TM gap above band 1 of a hexagonal photonic crystal of round rods, with plane group p6mm

Light in the plane of an infinite crystal obeys −∇²E = (2πν)² εE, for the field perpendicular to the plane, where ν is 1 over the vacuum wavelength. The cell is spanned by two unit vectors 120° apart. With centres in fractional coordinates, ε = 12 in a disc of radius 0.34 centred at (0, 0); and ε = 1 elsewhere. Bound max ν₁(k) and min ν₂(k) over the Brillouin zone.

Bounds, including that on |k|, are rounded outwards (lower ones down, upper ones up). So are the percentages that bound gap/midgap, which come from the printed bounds on ν.

Wave vectors are listed in the reciprocal basis, so exp(2πi G·r) is periodic for integers G = (h, j), and |G|² = (4/3)[h² + hj + j²]. The discs fill f = π×0.34²/(√3/2) ≈ 0.4194 of the cell. So ε has mean 5.613 and Fourier coefficients 11 × f F S, where F = 2J₁(x)/x at x = 2π|G| × radius, and S is the mean of exp(−2πi G·r) over the centres. These are the first few, with each entry calculated from unrounded values:

G | G² | x | F | S | coefficient
(1, 0) | 4/3 | 2.47 | 0.410 | 1 | 1.889
(1, 1) | 4 | 4.27 | −0.076 | 1 | −0.352
(2, 0) | 16/3 | 4.93 | −0.129 | 1 | −0.597
(2, 1) | 28/3 | 6.53 | −0.045 | 1 | −0.207
(3, 0) | 12 | 7.40 | 0.030 | 1 | 0.137
(2, 2) | 16 | 8.55 | 0.064 | 1 | 0.295
(3, 1) | 52/3 | 8.89 | 0.058 | 1 | 0.266

Write [g] for a function's matrix in the kept plane waves. Ritz's method, with [ε], gives upper bounds. By Cauchy–Schwarz, multiplication by a positive g is at least the operator that is [1/g]⁻¹ on those waves and 0 on the rest. Apply that to g = c − ε, with a constant c > 12. The omitted waves then decouple and see ε = c. So replacing [ε] by c − [1/g]⁻¹ gives lower bounds, so long as each omitted wave has |k + G|² ≥ cν².

For example, at k = (1/2, 0) keep the two waves with |k + G|² = 1/3, the next having 1. The better standing wave puts 0.4194 + 0.1717 of its square in the discs, so its Ritz value is ν² ≈ (1/3)/(0.5911×12 + 0.4089×1), and ν₁ ≤ 0.211. For ν = 0.193, c ≈ 26.85, and the replacement's larger eigenvalue is c − 1/(0.5911×0.067340 + 0.4089×0.038685) ≈ 8.872, at most |k|²/ν² ≈ 8.949. So ν₁ ≥ 0.193 there.

Symmetry and time reversal leave 1/12 of the zone, a triangle with corners Γ = (0, 0), M = (1/2, 0) and K = (1/3, 1/3). There |k| ≤ 0.667, so c = (least omitted |G| − 0.667)²/0.41², rounded down, serves up to ν = 0.41. Where a coarse search puts the edges:

waves | next G² | c | ν₁ at K | ν₂ at M | time
13 | 16/3 | 16 | [0.2059, 0.2134] | [0.247, 0.280] | 5 ms
43 | 52/3 | 72.7 | [0.21254, 0.21305] | [0.2734, 0.2754] | 9 ms
121 | 48 | 233 | [0.212934, 0.213020] | [0.27485, 0.27518] | 23 ms
349 | 388/3 | 681 | [0.212997, 0.213015] | [0.275081, 0.275144] | 0.3 s

With 349 waves, the symmetry points and corners have:

k | vacuum ν² | ν₁ | ν₂
Γ | 0, 4/3 (×6) | [0.000, 0.001] | [0.380, 0.381]
M | 1/3 (×2) | [0.199, 0.200] | [0.275, 0.276]
K | 4/9 (×3) | [0.212, 0.214] | [0.307, 0.308]

The quadratic form is convex in k. So on a triangle, the top Ritz value in the centre's lowest state is greatest at a corner, and bounds ν₁ from above. Five triangles give ν₁ ≤ 0.2314:

corners | its ν there
Γ, (1/4, 0), (1/6, 1/6) | 0.0132, 0.1198, 0.1382
(1/6, 1/6), (1/3, 1/12), (1/4, 1/4) | 0.1390, 0.1742, 0.1944
(1/4, 0), M, (1/6, 1/6) | 0.1222, 0.2243, 0.1376
(1/4, 1/4), (1/3, 1/12), K | 0.1925, 0.1809, 0.2314
(1/3, 1/12), M, K | 0.1862, 0.2042, 0.2277

For ν₂, take the lower-bound form, replace it by its tangent in k at the centre, and add a large penalty, of rank one, on its own lowest state there. The least eigenvalue is then at most ν₂², and concave in k, so it's least at a corner. Five triangles give ν₂ ≥ 0.2549:

corners | its ν there
Γ, (1/4, 0), (1/6, 1/6) | 0.3747, 0.3322, 0.3244
(1/6, 1/6), (1/3, 1/12), K | 0.3208, 0.2958, 0.2772
(1/4, 0), (1/3, 1/12), (1/6, 1/6) | 0.3328, 0.2959, 0.3272
(1/4, 0), M, (1/3, 1/12) | 0.3277, 0.2549, 0.2985
(1/3, 1/12), M, K | 0.2890, 0.2649, 0.2868

Now bisect the worst cell repeatedly, each half keeping its parent's bound if that is better.

triangles | max ν₁ ≤ | min ν₂ ≥ | gap/midgap ≥ | time
1 + 1 | 0.2561 | 0.2420 | not proved | 0.1 s
5 + 5 | 0.2314 | 0.2549 | 9.6% | 0.7 s
20 + 20 | 0.2134 | 0.2749 | 25.1% | 2.7 s
80 + 80 | 0.2131 | 0.2750 | 25.3% | 9.7 s

So 0.2131 < ν < 0.2750 has no TM mode. Conversely ν₁ ≥ 0.212997 at K and ν₂ ≤ 0.275144 at M, which encloses both edges and limits the ratio to 25.5%. Before rounding, the cutoff's uncertainty in those two levels makes up nearly all of the enclosures' combined width. Those two Ritz states hold 98% and 88% of their electric energy where ε = 12.

TE modes fill this gap: band 1 runs from 0 at Γ to above 0.31 at K.

With 151 waves and other sizes:

radius | max ν₁ | min ν₂
0.295 | [0.225, 0.226] | [0.317, 0.318]
0.325 | [0.216, 0.217] | [0.287, 0.289]
0.355 | [0.209, 0.210] | [0.262, 0.263]
0.385 | [0.204, 0.205] | [0.240, 0.241]

Raising ε anywhere lowers every frequency, so 0.226 < ν < 0.24 stays free of TM modes even if each radius errs independently by up to 0.045.